Pairing of 18 active spin-½ fermions in an evenly spaced ladder of 6-fold levels: quasi-spin bounds

The model keeps four levels at ε = 0, 1, 2, 3 (in model units), with room for Ω = 3, 3, 3, 3 time-reversed pairs. All 18 spin-½ fermions are paired (seniority 0). With p_j pairs in level j, and S₊ = Σ S_j₊ creating a pair in any state,
H = 2 p₂ + 4 p₃ + 6 p₄ − G S₊S₋, G = 0.4.
Bound the lowest energy E in this sector.

Bounds are rounded outwards (lower ones down, upper ones up), and the terms that go into them to the safe side. Gaps come from the printed numbers, unless stated otherwise.

The levels are quasi-spins 3/2, 3/2, 3/2, 3/2, with S_j₊S_j₋ = p_j(Ω_j − p_j + 1). The Fermi sea p = (3, 3, 3, 0) gives E ≤ 18 − 0.4·(3·1 + 3·1 + 3·1) = 14.4. The total quasi-spin is ≤ 6, so its Casimir gives S₊S₋ ≤ 9·4 = 36 and E ≥ 18 − 0.4·36 = 3.6. The state φ that attains 36 fills each level to 3/4, and has energy (3/4)·36 − 14.4 ≤ 12.60.

Hole pairs as bosons. The full levels have Σ 2ε_jΩ_j = 36, and S₊S₋ = S₋S₊ + 6. Since Ω_j − p_j ≥ S_j₋S_j₊/Ω_j, Cauchy–Schwarz shows that each of the 3 missing pairs takes away at most z, for any z > 6 with G Σ Ω_j/(z − 2ε_j) ≤ 1. At z = 8.766 that sum is 0.4·(3/8.766 + 3/6.766 + 3/4.766 + 3/2.766) < 1, so E ≥ 36 − 2.4 − 3·8.766 ≥ 7.30.

Cauchy–Schwarz. Here the hole ordering S₊S₋ = S₋S₊ + 6 does better. With weights w = 0.164, 0.226, 0.301, 0.309 of sum 1, S₋S₊ ≤ Σ S_j₋S_j₊/w_j, so H ≥ Σ f_j(p_j) − 2.4 with convex f_j:
f₁ = −(0.4/0.164)(p + 1)(3 − p), increments −2.44, 2.44, 7.32
f₂ = 2 p − (0.4/0.226)(p + 1)(3 − p), increments 0.23, 3.77, 7.31
f₃ = 4 p − (0.4/0.301)(p + 1)(3 − p), increments 2.67, 5.33, 7.99
f₄ = 6 p − (0.4/0.309)(p + 1)(3 − p), increments 4.71, 7.29, 9.88
The 9 smallest increments end at 7.31 (next: 7.32) and give p = (2, 3, 2, 2), so E ≥ −7.318 + 6 + 4.013 + 8.116 − 2.4 ≥ 8.41.

Two-level pieces. Write H as a sum of three pieces, each with one step of the spectrum and a share of G, so that E is at least the sum of their minima. With q pairs above level k, a piece is tridiagonal in q, for two quasi-spins that Perron–Frobenius makes maximal.
k | piece | quasi-spins | q | lowest ≥
1 | 2 q − 0.052 S₊S₋ | 3/2, 9/2 | 6 to 9 | 10.516
2 | 2 q − 0.156 S₊S₋ | 3, 3 | 3 to 6 | 2.203
3 | 2 q − 0.192 S₊S₋ | 9/2, 3/2 | 0 to 3 | −3.398
Piece 1 has diagonal (10.596, 12.7, 15.012, 17.532) and off-diagonal −0.052·(√63, 8, √27). Shifted by −10.516, its pivots are 0.0800, 0.0546, 1.33, 7.0 > 0.
Piece 2 has diagonal (3.192, 4.568, 6.568, 9.192) and off-diagonal −0.156·(√72, 10, √72). Shifted by −2.203, its pivots are 0.989, 0.593, 0.263, 0.34 > 0.
Piece 3 has diagonal (−1.728, −1.648, −0.8, 0.816) and off-diagonal −0.192·(√27, 8, √63). Shifted by 3.398, its pivots are 1.67, 1.15, 0.554, 0.018 > 0.
Summing all three, E ≥ 9.32.

Barta. No off-diagonal element of H is positive, so E is at least the least local energy Hψ/ψ of any ψ > 0. With the amplitude Π x_j^p_j on each placement of the 9 pairs, Hψ/ψ = Σ 2ε_j p_j − G[9 + (Σ p_j/x_j)(Σ (Ω_j − p_j) x_j)]. For x = 1, 0.772, 0.544, 0.315, the five lowest of the 20 fillings p and the highest are
(3, 3, 0, 3): 24 − 0.4·(9 + 16.4099·1.632) ≥ 9.687
(3, 0, 3, 3): 30 − 0.4·(9 + 18.0386·2.316) ≥ 9.689
(0, 3, 3, 3): 36 − 0.4·(9 + 18.9246·3) ≥ 9.690
(3, 3, 3, 0): 18 − 0.4·(9 + 12.4008·0.945) ≥ 9.712
(2, 1, 3, 3): 32 − 0.4·(9 + 18.3339·2.544) ≥ 9.743
(2, 3, 3, 1): 24 − 0.4·(9 + 14.5754·1.63) ≥ 10.896
So E ≥ 9.687.

The projected BCS state (S₁₊ + 0.74 S₂₊ + 0.49 S₃₊ + 0.29 S₄₊)⁹|0⟩/9! has a squared norm of about 0.0246, the t⁹ coefficient of (1 + t)³ (1 + 0.5476 t)³ (1 + 0.2401 t)³ (1 + 0.0841 t)³. It has ⟨p⟩ ≈ 2.79, 2.62, 2.22, 1.38 and, from unrounded values, Σ 2ε_j⟨p_j⟩ ≤ 22.37388 and ⟨S₊S₋⟩ ≥ 30.498, so E ≤ 22.37388 − 0.4·30.498 ≤ 10.1747. Barta's least and greatest local energies Hψ/ψ for a converged ψ > 0 (20 components, 20 ms) give 10.1685 ≤ E ≤ 10.1686, with ⟨p⟩ ≈ 2.79, 2.62, 2.22, 1.37. That upper bound is a gain of 4.2314 on the sea, of which this projected state misses 0.14%.

The column G = 0.4 gives the gap from each lower bound above to 10.1686, as a share of that gain. The other two use their own gains, and retuned, unrounded bounds.
method | G = 0.1 | G = 0.4 | G = 1.6 | time
Casimir | 2151% | 155% | 24% | <1 ms
bosons | 24% | 68% | 15% | 70 ms
Cauchy–Schwarz | 2.3% | 42% | 28% | 30 ms
two-level pieces | 122% | 20% | 0.88% | 20 ms
Barta | 138% | 11% | 0.40% | 20 ms